Quantum Max Cut on a graph with 7 vertices and 12 edges

On 7 qubits, hᵢⱼ = (1 − SWAPᵢⱼ)/2 projects on a singlet. Bound the top eigenvalue λ of Σ hᵢⱼ over the 12 edges 1–2, 1–4, 2–3, 2–4, 3–4, 3–5, 4–5, 4–6, 4–7, 5–6, 5–7, 6–7.

Bounds are rounded outwards (lower ones down, upper ones up). Percentages come from the printed bounds, and the share of λ that the matching achieves is rounded down.

Any state's score bounds λ from below. A maximum cut, {1,3,6,7} | {2,4,5}, misses 2–4, 4–5, 6–7, and scores 9/2 as a product state. Singlets on the matching 2–3, 4–7, 5–6 leave 1/4 on the other edges, and score 3 + 9/4 = 5.25.

From above, a star of d edges has Σh ≤ (d+1)/2, so the positive parts of 2⟨h⟩ − 1 form a fractional matching. Its dual, yᵢ + yⱼ ≥ 1 with y = 1/2 on every vertex, gives λ ≤ (12 + 3.5)/2 = 7.75.

Squares of Hermitian operators are nonnegative, and expand by h² = h and {hᵢⱼ, hᵢₖ} = (hᵢⱼ + hᵢₖ − hⱼₖ)/2.
  (8 − 5(h₁₂ + h₂₃) − 3h₂₄)² = 64 − 35(h₁₂ + h₂₃) − 24h₂₄ − 12.5h₁₃ − 7.5(h₁₄ + h₃₄), weight 4
  (10 − 7h₂₃ − 4h₃₄ − 5h₃₅)² = 100 − 59.5h₂₃ − 40h₃₄ − 47.5h₃₅ − 14h₂₄ − 17.5h₂₅ − 10h₄₅, weight 3
  (10 − 3(h₁₄ + h₃₄ + h₄₅) − 5(h₄₆ + h₄₇))² = 100 − 27(h₁₄ + h₃₄ + h₄₅) − 40(h₄₆ + h₄₇) − 4.5(h₁₃ + h₁₅ + h₃₅) − 7.5(h₁₆ + h₁₇ + h₃₆ + h₃₇ + h₅₆ + h₅₇) − 12.5h₆₇, weight 4
  (7 − 3h₃₅ − 4(h₄₅ + h₅₆ + h₅₇))² = 49 − 15h₃₅ − 18(h₄₅ + h₅₆ + h₅₇) − 6(h₃₄ + h₃₆ + h₃₇) − 8(h₄₆ + h₄₇ + h₆₇), weight 10
  (3 − 2(h₁₂ + h₁₄ + h₂₄))² = 9 − 6(h₁₂ + h₁₄ + h₂₄), weight 30
  (3 − 2(h₄₆ + h₄₇ + h₆₇))² = 9 − 6(h₄₆ + h₄₇ + h₆₇), weight 13
  (3 − 2(h₅₆ + h₅₇ + h₆₇))² = 9 − 6(h₅₆ + h₅₇ + h₆₇), weight 18
The weighted sum is ≥ 0, with constant 4×64 + 3×100 + 4×100 + 10×49 + 30×9 + 13×9 + 18×9 = 1995. Dropping non-edges, each coefficient of −h should reach 318:
  1–2: 4×35 + 30×6 = 320
  1–4: 4×7.5 + 4×27 + 30×6 = 318
  2–3: 4×35 + 3×59.5 = 318.5
  2–4: 4×24 + 3×14 + 30×6 = 318
  3–4: 4×7.5 + 3×40 + 4×27 + 10×6 = 318
  3–5: 3×47.5 + 4×4.5 + 10×15 = 310.5, short by 7.5
  4–5: 3×10 + 4×27 + 10×18 = 318
  4–6, 4–7: 4×40 + 10×8 + 13×6 = 318
  5–6, 5–7: 4×7.5 + 10×18 + 18×6 = 318
  6–7: 4×12.5 + 10×8 + 13×6 + 18×6 = 316, short by 2
Since h ≤ 1, λ ≤ (1995 + 9.5)/318 < 6.3035.

Diagonalization certifies 5.93764 ≤ λ ≤ 5.93765. Measured from the lower end, the stars are 31% off and these squares 6.2%. At level k of a hierarchy, a semidefinite program finds the best sum of squares of degree-k polynomials in Paulis or swaps:
  Pauli level 1 (16 moments): λ ≤ 7.5001, 26% off
  swap level 1 (81 moments): λ ≤ 5.9967, 0.99% off
  Pauli level 2 (81 moments): λ ≤ 5.9509, 0.22% off
  swap level 2 (141 moments, 1 s): λ ≤ 5.93765, <0.001% off

Uncertified ⟨h⟩ at swap level 1 (in brackets, the top eigenstate), for one edge of each symmetry class: 0.77 (0.83) on 1–2, 0.58 (0.53) on 1–4, 0.68 (0.65) on 2–3, 0.12 (0.07) on 2–4, 0.51 (0.59) on 3–4, 0.66 (0.58) on 3–5, 0.06 (0.01) on 4–5, 0.59 (0.65) on 4–6, 0.61 (0.69) on 5–6, 0.22 (0.00) on 6–7. The relaxation puts 7.575 on the 21 pairs within {1…7}, where a total spin ≥ 1/2 allows (7 − 1)(7 + 3)/8 = 7.5. That constraint alone gives 5.9787, closing 30% of the gap.

Total spin 7/2 scores 0. For each lower total spin S, the top eigenvalue, and its bound from swap level 1 with ⟨hS²⟩ = S(S+1)⟨h⟩ imposed:
  S = 5/2, irrep [6,1], dimension 7 − 1 = 6: 3.5; bound 3.501
  S = 3/2, irrep [5,2], dimension 21 − 7 = 14: x/2 ≈ 5.107, where x³ − 24x² + 188x − 482 = 0; bound 5.108
  S = 1/2, irrep [4,3], dimension 35 − 21 = 14: 5.938; bound 5.969
Only S = 1/2 has a bound reaching λ.

By the printed squares alone, the matching achieves 5.25/6.3035 ≥ 83.2% of λ.